Sums of squares for the gap of a qutrit chain with a matrix-product ground state

On an infinite chain with the states |0⟩, |1⟩, |2⟩, Ω has amplitudes ⋯A(s₁)A(s₂)⋯, where
A(0) = [[1,−1], [−2,−2]]
A(1) = [[1,1], [−2,−2]]
A(2) = [[1,1], [1,1]]
In H = Σhᵢ, each h projects 2 adjacent sites on the kernel of their density matrix in Ω. Bound the bulk gap Δ.

All bounds are rounded outwards (lower ones down, upper ones up). The percentage width comes from the printed bounds, as does the percentage after “at least”, which is rounded down.

The entries of A(s₁)A(s₂) give the 2-site states that occur in Ω:
(1,1): 3|00⟩ + 3|01⟩ − |10⟩ − |11⟩ + 2|12⟩ − |20⟩ − |21⟩ + 2|22⟩
(1,2): |00⟩ + 3|01⟩ − 3|10⟩ − |11⟩ + 2|12⟩ − 3|20⟩ − |21⟩ + 2|22⟩
(2,1): 2|00⟩ + 2|01⟩ − 4|02⟩ + 2|10⟩ + 2|11⟩ − 4|12⟩ − |20⟩ − |21⟩ + 2|22⟩
(2,2): 6|00⟩ + 2|01⟩ − 4|02⟩ + 6|10⟩ + 2|11⟩ − 4|12⟩ − 3|20⟩ − |21⟩ + 2|22⟩
They span 4 of 9 dimensions. Products of length 2 span all 2×2 matrices and 3 sites have exactly 4 zero-energy states. So on any longer stretch those differ only by their end indices, and Ω is the infinite chain's only one. The range of h is the orthogonal complement, spanned by these vectors:
|00⟩ − |01⟩ − |10⟩ + |11⟩
2|11⟩ + |12⟩
2|21⟩ + |22⟩
|01⟩ + 2|02⟩ + |11⟩ − |12⟩
|01⟩ − |02⟩ − |11⟩ − 2|22⟩

The transfer map E(X) = ΣA(s)XA(s)ᵀ is [[3,1,1,3], [−3,−3,1,1], [−3,1,−3,1], [9,9,9,9]] on X₁₁,X₁₂,X₂₁,X₂₂. From (x + 4)(x − 12)(x² + 2x − 12) = 0 its top eigenvalue is λ = 12, with left eigenvector L = [[12,15], [15,22]] and right R = diag(1, 3). The next in modulus is −4.606, so the correlation length is 1.04.

One site has density matrix [[260,134,−175], [134,80,−94], [−175,−94,128]]/468. A single mode Σₓe^(ikx)(Oₓ − ⟨O⟩)Ω is orthogonal to Ω, so Δ is at most its energy f/S, where f and S are the Fourier sums over all x of ⟨O₀†HOₓ⟩ and of the connected Cₓ = ⟨O₀†Oₓ⟩. Cₓ and S come from unrounded values:
O | ⟨O⟩ | C₀, C₁, C₂ | f | k | S | Δ ≤
|0⟩⟨0| | 5/9 | 20/81, −1/81, 1/162 | 0.1626 + 0.05312 cos k | π | 212/729 | 0.377
|0⟩⟨1| | 67/234 | 0.0890, 0.0177, −0.00399 | 0.07995 + 0.03453 cos k | 2π/3 | 0.07862 | 0.798
|0⟩⟨2| | −175/468 | 0.134, −0.00806, 0.00503 | 0.09545 + 0.02590 cos k | π | 0.1634 | 0.426
|1⟩⟨0| | 67/234 | 0.474, 0.0177, −0.00399 | 0.4806 + 0.2795 cos k | π | 0.4257 | 0.473
|1⟩⟨1| | 20/117 | 0.142, −0.0150, 0.00639 | 0.1303 + 0.06340 cos k | π | 140/729 | 0.349
|1⟩⟨2| | −47/234 | 0.233, −94/13689, 0.00150 | 0.2328 + 0.09542 cos k | π | 0.2524 | 0.545
|2⟩⟨0| | −175/468 | 0.416, −0.00806, 0.00503 | 0.3571 + 0.06498 cos k | π | 0.4454 | 0.656
|2⟩⟨1| | −47/234 | 0.131, −94/13689, 0.00150 | 0.11265 + 0.011603 cos k | π | 437/2916 | 0.675
|2⟩⟨2| | 32/117 | 0.199, 0.0164, −88/13689 | 0.1600 + 0.08020 cos k | π | 0.1452 | 0.550
Optimizing a plane wave of one tensor B that replaces the A's on 1, 2, 3, 4, 5 sites (8, 24, 72, 216, 648 parameters, 2 s) gives Δ ≤ 0.152, 0.1193, 0.1182, 0.1180, 0.1180 at k = π.

Lower bounds. Let εₘ be the least nonzero level of m consecutive terms with open ends. Terms more than 1 apart commute, so their products are ≥ 0, and ‖h‖ ≤ 1. Squaring the block and adding its translates, as Knabe did, then gives Δ ≥ (mεₘ − 1)/(m − 1), which no length below makes positive. More flexibly, a semidefinite program makes Σᵢⱼhᵢhⱼ/(m − |i − j|) − γΣhᵢ/m + Y⊗1 − 1⊗Y ≥ 0 on the block, where Y acts on the excited states of m − 1 terms, within each class of strings that they connect. Over all translates Y cancels and only distant products are missing, so H² ≥ γH and Δ ≥ γ.
m | largest matrix | εₘ ≥ | unknowns in Y | γ | seconds
2 | 27 | 0.1559 | 15 | fails (≈ −0.39) | 0.01
3 | 81 | 0.1419 | 276 | 0.0932 | 0.1
4 | 243 | 0.1311 | 3003 | 0.1162 | 7

What mattered at m = 3. Each version of that inequality is limited by a worst block state (uncertified), whose products at distance 0, 1, … add up to about the best γ, in units of its energy. With Y = 0 it has 8, 51, 41% of its energy on successive terms, whereas Y forces equal shares.
version | products by distance | γ
Y = 0 | 1.000, −1.273, 0.031 | none
no products beyond distance 1 | 1.000, −1.214 | none
full | 1.0000, −1.0240, 0.1172 | 0.0932

So 0.1162 ≤ Δ ≤ 0.1180, a width of 1.5% of the upper bound. The level ε₄ exceeds Δ by at least 11%. A ring of 9 sites has gap 0.133 (uncertified), but these bounds are for the infinite chain.